Moment hierarchy for the mixed-field Ising antiferromagnet on the pendant-spin hyperkagome lattice, J = (1, 1), g = 1.5, h = 0.6

Spins 1/2 with Pauli matrices X, Y, Z sit on the infinite hyperkagome lattice with one extra site hanging from every site. Its 3D cell has twelve sites (A1 to A6, B1 to B6), and A4(0,1,0) is A4 shifted by (0,1,0) cells. Each cell's 18 bonds form two symmetry classes:
class 1, J₁ = 1: A1–A2, A1–A3, A1–A4, A1–A5, A2–A4(0,1,0), A2–A5, A2–A6(0,1,0), A3–A4, A3–A5(0,0,1), A3–A6(−1,0,0), A4–A6, A5–A6(−1,0,−1) (making a connected net)
class 2, J₂ = 1: A1–B1, A2–B3, A3–B5, A4–B4, A5–B2, A6–B6 (to the pendant sites, making dimers)
H = Σ J ZᵢZⱼ − h Σ Xᵢ − g Σ Zᵢ counts each bond once, with g = 1.5 and h = 0.6. Bound the ground-state energy per site, e.

Bounds and proved ranges are rounded outwards (lower ends down, upper ends up). Gaps and percentages come from the printed numbers.

Let z₁, z₂ be the means of ⟨ZZ⟩ over each class, x(A), x(B) those of ⟨X⟩ over each letter's sites and m(A), m(B) those of ⟨Z⟩ over each letter's sites. Then e = z₁ + 0.5 z₂ − 0.3 x(A) − 0.3 x(B) − 0.75 m(A) − 0.75 m(B). Squares give a first bound. Products are symmetrized, so that anticommuting strings cancel, and a string outside H is bounded by ±1.
Call A1 site 0 and A2, A3, A4, A5, B1 sites 1 to 5, with T₁ = Z₀Z₁+Z₀Z₂+Z₀Z₃+Z₀Z₄, T₂ = Z₀Z₅, T₃ = X₀ and T₄ = Z₀. For V = −2.42 − 0.72 T₁ + T₃ + 0.51 T₄,
  0 ≤ V² = 5.8564 + 3.4848 T₁ − 4.84 T₃ − 2.4684 T₄ + 0.5184 T₁² − 1.44 T₁T₃ − 0.7344 T₁T₄ + T₃² + 1.02 T₃T₄ + 0.2601 T₄².
On average T₁ = 4z₁, T₃ = x(A), T₄ = m(A), T₁² ≤ 12 + 4z₁, T₁T₃ = 0, T₁T₄ = 4m(A), T₃² = 1, T₃T₄ = 0 and T₄² = 1, so 16.0128 z₁ − 4.84 x(A) − 5.406 m(A) ≥ −13.3373.
Call B1 site 0 and A1 site 1, with T₁ = Z₀Z₁, T₂ = X₀ and T₃ = Z₀. For V = −1.21 − 0.67 T₁ + 0.4 T₂ + T₃,
  0 ≤ V² = 1.4641 + 1.6214 T₁ − 0.968 T₂ − 2.42 T₃ + 0.4489 T₁² − 0.536 T₁T₂ − 1.34 T₁T₃ + 0.16 T₂² + 0.8 T₂T₃ + T₃².
On average T₁ = z₂, T₂ = x(B), T₃ = m(B), T₁² = 1, T₁T₂ = 0, T₁T₃ = m(A), T₂² = 1, T₂T₃ = 0 and T₃² = 1, so 1.6214 z₂ − 0.968 x(B) − 1.34 m(A) − 2.42 m(B) ≥ −3.073.
Multiplying by 0.0623 and 0.3084 and adding gives e ≥ −1.77863 + R, with the remainder R = 0.00241 z₁ − 0.00004 z₂ + 0.00154 x(A) − 0.00147 x(B) + 0.00005 m(A) − 0.00368 m(B) (rounded away from zero). Since z₁ ≥ −1, z₂ ≤ 1, x(A) ≥ −1, x(B) ≤ 1, m(A) ≥ −1 and m(B) ≤ 1, R ≥ −0.00919. So e ≥ −1.7879.

Any state bounds e from above. These repeat a unit along the given cell vectors, perhaps with commuting or disjoint gates on top, so that interval arithmetic can evaluate them on the infinite lattice.
optimized unit | repeated by | e ≤
twelve unentangled spins | (1,0,0) (0,1,0) (0,0,1) | −1.3399
twelve spins with 18 commuting gates exp(−iθSᶻSᶻ), one a bond, in local axes | (1,0,0) (0,1,0) (0,0,1) | −1.3530
one 14-site and one 10-site cluster | (1,1,2) (1,0,0) (0,1,0) | −1.3516
one 14-site and one 10-site cluster joined by three 4-site gates | (1,1,2) (1,0,0) (0,1,0) | −1.3565

The matrix ⟨P†Q⟩ over any list of operators is positive semidefinite in every state. A ground state averaged over symmetries keeps its energy, so entries can be equated under translations and 24 point operations, and many vanish or coincide by spin symmetries and time reversal. Optimizing over the remaining entries, or moments, is a semidefinite program, whose dual certificate is verified in interval arithmetic. Lists are centred on A1 and B1, with 1 included, and reach is the sum of an operator's sites' distances from the centre, in bonds. For example, with A1, A2, B1, A3 as sites 0 to 3, the matrix's real part includes
P \ Q | Z₀ | Z₁ | Z₂ | Z₃ | iY₀
Z₀ | 1 | z₁ | z₂ | z₁ | x(A)
Z₁ | z₁ | 1 | ⟨Z₁Z₂⟩ | ⟨Z₁Z₃⟩ | 0
Z₂ | z₂ | ⟨Z₁Z₂⟩ | 1 | ⟨Z₁Z₂⟩ | 0
Z₃ | z₁ | ⟨Z₁Z₃⟩ | ⟨Z₁Z₂⟩ | 1 | 0
iY₀ | x(A) | 0 | 0 | 0 | 1

rung | operators added (how many at each centre) | moments | e ≥ | relative gap to −1.3565 | seconds
1 | X, Y, Z to reach 1 (18+6); H's own bond strings to reach 1 (5+1) | 35 | −1.4339 | 5.7% | <0.1
2 | X, Y, Z to reach 3 (126+54); H's own bond strings to reach 4 (23+7) | 568 | −1.4033 | 3.5% | 0.5
3 | other Pauli strings on bonds to reach 2 (56+8) | 1198 | −1.3749 | 1.4% | 1
4 | H's own bond strings to reach 8 (119+55); other Pauli strings on bonds to reach 4 (184+56) | 4066 | −1.3720 | 1.1% | 26

Starting from rung 3's −1.3749, each group of operators is either dropped or extended by one shell, and the extensions' gains were used to choose rung 4:
operators | e ≥ if dropped | next reach (how many) | moments | e ≥ if extended
X, Y, Z | −1.3884 | 4 (270+126) | 2414 | −1.3746
H's own bond strings | −1.4037 | 5 (47+19) | 1487 | −1.3748
other Pauli strings on bonds | −1.4033 | 3 (152+40) | 2290 | −1.3723
Dropping H's own bond strings costs most, 0.0288 or 157% of that rung's gap. Of the extensions that were run, that of other Pauli strings on bonds gains most, 0.0026 or 14% of that rung's gap.

Rung 4 raises the −1.7879 worked out above to −1.3720, with a separate certificate that isn't printed. So −1.3720 ≤ e ≤ −1.3565, which is 0.0166 to 0.0321 below the unentangled state's −1.3399. Diagonalizing 12 sites with periods (1,0,0) (0,1,0) (0,0,1) gives an uncertified −1.3659. Minimizing and maximizing a mean under rung 3 and e ≤ −1.3565 bounds it too.
symmetry-averaged mean | rung 4, uncertified | best trial state | proved range
z₁ | −0.307 | −0.309 | −0.334 to −0.243
z₂ | −0.004 | 0.019 | −0.206 to 0.167
x(A) | 0.600 | 0.516 | not run
x(B) | 0.528 | 0.534 | not run
m(A) | 0.160 | 0.187 | not run
m(B) | 0.806 | 0.802 | 0.608 to 0.940
ZZ on A1–B2 (2 steps) | 0.179 | not run | 0.055 to 0.286
ZZ on A1–A6 (2 steps) | 0.168 | not run | −0.242 to 0.808
ZZ on A1–B6 (3 steps) | 0.108 | not run | −0.126 to 0.306
ZZ on A1–B2(0,0,1) (3 steps) | 0.108 | not run | not run
ZZ on A1–B2(0,−1,0) (4 steps) | 0.138 | not run | not run

At other values of g, rung 3 and a state with commuting gates, its repeating unit and angles chosen afresh for each row, give these bounds, beside some of the rung's uncertified means:
g | e ≥ | e ≤ | relative gap | m(A) | m(B) | ZZ on A1–B2
0 | −1.0452 | −1.0102 | 3.5% | 0.00 | 0.00 | 0.27
0.5 | −1.0717 | −1.0350 | 3.5% | 0.02 | 0.20 | 0.25
1 | −1.1733 | −1.1395 | 3.0% | 0.08 | 0.53 | 0.18
2 | −1.6423 | −1.6279 | 0.88% | 0.24 | 0.91 | 0.24
2.5 | −1.9423 | −1.9316 | 0.55% | 0.29 | 0.95 | 0.29
3.5 | −2.5870 | −2.5760 | 0.43% | 0.35 | 0.98 | 0.35